Two strictly correlated electrons in a dome-shaped cloud with a dome-shaped core

In continuous three-dimensional space, two electrons have a density ρ that is the sum of a part ∝ (1 − r²/4) for r < 2, holding 1.2, and a part ∝ (1 − r²/100)³ for r < 10, holding 0.8. Pairs at distance d repel with w = 1/d. V is the least mean repulsion of any plan, a joint distribution of the two positions with density ρ.

Bounds on the repulsion are rounded outwards (lower ones down, upper ones up). Gaps come from the printed numbers.

The distance is at most r₁ + r₂, with equality on opposite sides of the centre. Its mean is therefore at most ∫rρ = 1.2·1.25 + 0.8·(315/64) = 5.4375, and as w is falling and convex, V ≥ w(∫rρ) ≥ 0.183. Placing the second electron at −r₁ gives V ≤ ∫ρ/(4r) ≤ 0.331. Convexity also makes it best to match small radii with large ones, since swapping partners brings two distances closer together whenever one pair has both larger radii. With N(r) the mean number within r, the optimal plan has N(r₁) = t and N(r₂) = 2 − t, for t uniform in (0, 1). The two radii meet at r = 1.63.

To bound its energy, cut t into K equal slices. Since w is convex, a pair's mean repulsion in a slice is at least w at its mean distance (Jensen), and at most the chord of w there, drawn across all distances that the positions' ranges allow (w at the least, if they are unbounded). For K = 5, with the chords from unrounded radii:
t | inner radius | outer radius | mean distance | repulsion ≥ | ≤
0 to 0.2 | 0 to 0.837 | 6.20 to 10.0 | 0.620 + 7.16 | 0.1285 | 0.1378
0.2 to 0.4 | 0.837 to 1.08 | 4.94 to 6.20 | 0.9680 + 5.554 | 0.1533 | 0.1555
0.4 to 0.6 | 1.08 to 1.28 | 3.65 to 4.94 | 1.18 + 4.32 | 0.1818 | 0.1853
0.6 to 0.8 | 1.28 to 1.45 | 1.87 to 3.65 | 1.365 + 2.743 | 0.2434 | 0.2579
0.8 to 1 | 1.45 to 1.63 | 1.63 to 1.87 | 1.54 + 1.74 | 0.3048 | 0.3062

Averaging over the slices, with the last upper bound standing for V in gap/V:
K | V ≥ | V ≤ | gap/V | time
1 | 0.183 | 0.413 | 113% | <0.01 s
2 | 0.197 | 0.232 | 17% | <0.01 s
5 | 0.20236 | 0.20854 | 3.0% | <0.01 s
20 | 0.20349 | 0.20393 | 0.22% | 0.02 s
100 | 0.2035529 | 0.2035761 | 0.011% | 0.09 s
500 | 0.20355612 | 0.20355746 | 0.00066% | 0.5 s

The dual certificate is the Kantorovich potential u, with u′(r) = w′(r + f), where f is the partner's radius, and u(∞) = 0. Then u(r₁) + u(r₂) − w(d) is greatest on the plan, where it equals 0.410, so V = ∫ρu − 0.410. Uncertified values:
r | N(r) | f | w(r + f) | u(r) | u(f)
0.3 | 0.010 | 8.51 | 0.114 | 0.407 | 0.117
0.52 | 0.051 | 7.59 | 0.123 | 0.404 | 0.130
0.76 | 0.153 | 6.56 | 0.137 | 0.400 | 0.147
0.97 | 0.299 | 5.55 | 0.153 | 0.395 | 0.168
1.1 | 0.415 | 4.85 | 0.168 | 0.392 | 0.186
1.3 | 0.626 | 3.455 | 0.210 | 0.385 | 0.236
1.4 | 0.740 | 2.32 | 0.269 | 0.379 | 0.299
1.5 | 0.855 | 1.79 | 0.304 | 0.371 | 0.344
1.7 | 1.068 | 1.57 | 0.306 | 0.352 | 0.364
2.8 | 1.300 | 1.37 | 0.240 | 0.269 | 0.382
4.9 | 1.594 | 1.09 | 0.167 | 0.185 | 0.392
6.6 | 1.853 | 0.751 | 0.136 | 0.146 | 0.400